Which solvable potential comes closest to a Klapisch-type model potential?

In the continuum in three dimensions, H = −½∇² + V(r) in atomic units, with V(r) = −(1 + 4e^(−4r) + 10r e^(−2r))/r. With n radial nodes, bound the levels (n = 0, ℓ = 3), (n = 0, ℓ = 4), (n = 0, ℓ = 6) and (n = 2, ℓ = 3) by pointwise comparison with solvable potentials. Errors, in brackets, are relative to the binding energy.

Bounds are rounded outwards (lower ones down, upper ones up). Errors and the gap come from the printed numbers; errors marked "under" are worst cases, rounded up.

Let U be V plus the centrifugal term. If U − W ≥ c everywhere, min–max puts each level above c plus W's level, and U − W ≤ c puts it below. Each c is proved in interval arithmetic, for rounded parameters. Only some of the forms tried are listed. On each side the last is the best, leaving aside any that barely improves on a simpler one. Errors are measured from the middle of the node count's interval.

For n = 0, ℓ = 3, U = −(1 + 4e^(−4r) + 10r e^(−2r))/r + 6/r², and a validated node count gives −0.03125542 < E < −0.03125541.
- The Kratzer form, W = ½[s(s − 1)/r² − b/r], has the level ½[−b²/(2n + 2s)²]. With s = 3.5 and b = 1.6: W = 4.375/r² − 0.8/r and U − W ≥ −0.00616, tightest at r ≈ 16. Adding ½[−(1.6/7)²] ≈ −0.02612 gives E ≥ −0.0323 (3.3%).
- The Pöschl–Teller form, W = ½[α²s(s − 1)/sinh²(αr) − α²b(b + 1) sech²(αr)], has the level ½[−α²(b − s − 2n)²] if b > s + 2n. With α = 0.063, s = 2.69 and b = 4.65: W = 0.00902173545/sinh²(0.063r) − 0.05213777625 sech²(0.063r) and U − W ≥ −0.024082, tightest at r ≈ 10 and 21. Adding ½[−(0.063·1.96)²] ≈ −0.007624 gives E ≥ −0.03171 (1.5%).
- The oscillator form, W = ½[s(s − 1)/r² + b²r²], has the level ½[b(4n + 2s + 1)]. With s = 4 and b = 0.0111: W = 6/r² + 0.000061605r² and U − W ≤ −0.07464, tightest at r ≈ 20. Adding ½[0.0111·9] ≈ 0.04995 gives E ≤ −0.0246 (21%).
- Pöschl–Teller, with α = 0.045, s = 4 and b = 9.16: W = 0.01215/sinh²(0.045r) − 0.09422892 sech²(0.045r) and U − W ≤ 0.00002, tightest at r ≈ 18 and ∞. Adding ½[−(0.045·5.16)²] ≈ −0.02696 gives E ≤ −0.0269 (14%).
- Coulomb, with s = 4 and b = 2: W = 6/r² − 1/r and U − W ≤ 0, tightest at r = ∞. Adding ½[−(2/8)²] ≈ −0.03125000 gives E ≤ −0.0312500 (0.017%).
- From above, the search found no gain from moving s away from 4 in the Coulomb form.
The gap is 1.5%. This is how far the two best curves lie from U:
r | 7.9 | 12 | 17 | 24 | 32
probability inside r | 2% | 15% | 48% | 85% | 98%
Pöschl–Teller, below | 0.001170 | 0.000190 | 0.000192 | 0.000113 | 0.001600
Coulomb, above | 0.000001 | 4×10⁻¹⁰ | under 10⁻¹² | under 10⁻¹² | under 10⁻¹²

For n = 0, ℓ = 4, U = −(1 + 4e^(−4r) + 10r e^(−2r))/r + 10/r², and a validated node count gives −0.0200000279 < E < −0.0200000278.
- Kratzer, with s = 4.64 and b = 1.75: W = 8.4448/r² − 0.875/r and U − W ≥ −0.002512, tightest at r ≈ 25. Adding ½[−(1.75/9.28)²] ≈ −0.017781 gives E ≥ −0.02030 (1.5%).
- Pöschl–Teller, with α = 0.039, s = 3.32 and b = 5.94: W = 0.0058576752/sinh²(0.039r) − 0.0313505478 sech²(0.039r) and U − W ≥ −0.014965, tightest at r ≈ 17 and 33. Adding ½[−(0.039·2.62)²] ≈ −0.005220 gives E ≥ −0.02019 (0.95%).
- Oscillator, with s = 5 and b = 0.00611: W = 10/r² + 0.00001866605r² and U − W ≤ −0.05013, tightest at r ≈ 30. Adding ½[0.00611·11] ≈ 0.03361 gives E ≤ −0.0165 (18%).
- Pöschl–Teller, with α = 0.029, s = 5 and b = 11.5: W = 0.00841/sinh²(0.029r) − 0.060446875 sech²(0.029r) and U − W ≤ 0.00003, tightest at r ≈ 28 and ∞. Adding ½[−(0.029·6.5)²] ≈ −0.01777 gives E ≤ −0.0177 (12%).
- Coulomb, with s = 5 and b = 2: W = 10/r² − 1/r and U − W ≤ 0, tightest at r = ∞. Adding ½[−(2/10)²] ≈ −0.0200000000 gives E ≤ −0.020000000 (0.00014%).

For n = 0, ℓ = 6, U = −(1 + 4e^(−4r) + 10r e^(−2r))/r + 21/r², and a validated node count gives −0.0102040817 < E < −0.0102040816.
- Kratzer, with s = 6.76 and b = 1.87: W = 19.4688/r² − 0.935/r and U − W ≥ −0.0006899, tightest at r ≈ 47. Adding ½[−(1.87/13.52)²] ≈ −0.0095653 gives E ≥ −0.010256 (0.51%).
- Pöschl–Teller, with α = 0.02, s = 4.7 and b = 8.32: W = 0.003478/sinh²(0.02r) − 0.01550848 sech²(0.02r) and U − W ≥ −0.0076307, tightest at r ≈ 35 and 62. Adding ½[−(0.02·3.62)²] ≈ −0.0026209 gives E ≥ −0.010252 (0.47%).
- Oscillator, with s = 7 and b = 0.00242: W = 21/r² + 0.0000029282r² and U − W ≤ −0.02703, tightest at r ≈ 56. Adding ½[0.00242·15] ≈ 0.01815 gives E ≤ −0.0088 (14%).
- Pöschl–Teller, with α = 0.015, s = 7 and b = 16.2: W = 0.004725/sinh²(0.015r) − 0.031347 sech²(0.015r) and U − W ≤ 0.000168, tightest at r ≈ 53. Adding ½[−(0.015·9.2)²] ≈ −0.009522 gives E ≤ −0.00935 (8.4%).
- Coulomb, with s = 7 and b = 2: W = 21/r² − 1/r and U − W ≤ 0, tightest at r = ∞. Adding ½[−(2/14)²] ≈ −0.010204081633 gives E ≤ −0.01020408163 (under 7×10⁻⁷%).

For n = 2, ℓ = 3, U = −(1 + 4e^(−4r) + 10r e^(−2r))/r + 6/r², and a validated node count gives −0.01389207 < E < −0.01389206.
- Pöschl–Teller, with α = 0.036, s = 2.23 and b = 7.9: W = 0.0017773992/sinh²(0.036r) − 0.04556088 sech²(0.036r) and U − W ≥ −0.01309, tightest at r ≈ 10 and 50. Adding ½[−(0.036·1.67)²] ≈ −0.00181 gives E ≥ −0.0149 (7.3%).
- Kratzer, with s = 3.53 and b = 1.82: W = 4.46545/r² − 0.91/r and U − W ≥ −0.00132, tightest at r ≈ 34. Adding ½[−(1.82/11.06)²] ≈ −0.013539 gives E ≥ −0.01486 (7.0%).
- Oscillator, with s = 4 and b = 0.0016: W = 6/r² + 0.00000128r² and U − W ≤ −0.02051, tightest at r ≈ 73. Adding ½[0.0016·17] ≈ 0.01360 gives E ≤ −0.0069 (50%).
- Pöschl–Teller, with α = 0.014, s = 4 and b = 17.2: W = 0.001176/sinh²(0.014r) − 0.03067792 sech²(0.014r) and U − W ≤ 0.00001, tightest at r ≈ 56 and ∞. Adding ½[−(0.014·9.2)²] ≈ −0.00829 gives E ≤ −0.0082 (41%).
- Coulomb, with s = 4 and b = 2: W = 6/r² − 1/r and U − W ≤ 0, tightest at r = ∞. Adding ½[−(2/12)²] ≈ −0.01388889 gives E ≤ −0.0138888 (0.024%).

By these comparisons, the step from (n = 0, ℓ = 4) up to (n = 2, ℓ = 3) is between 0.0051 and 0.0064, which proves their order.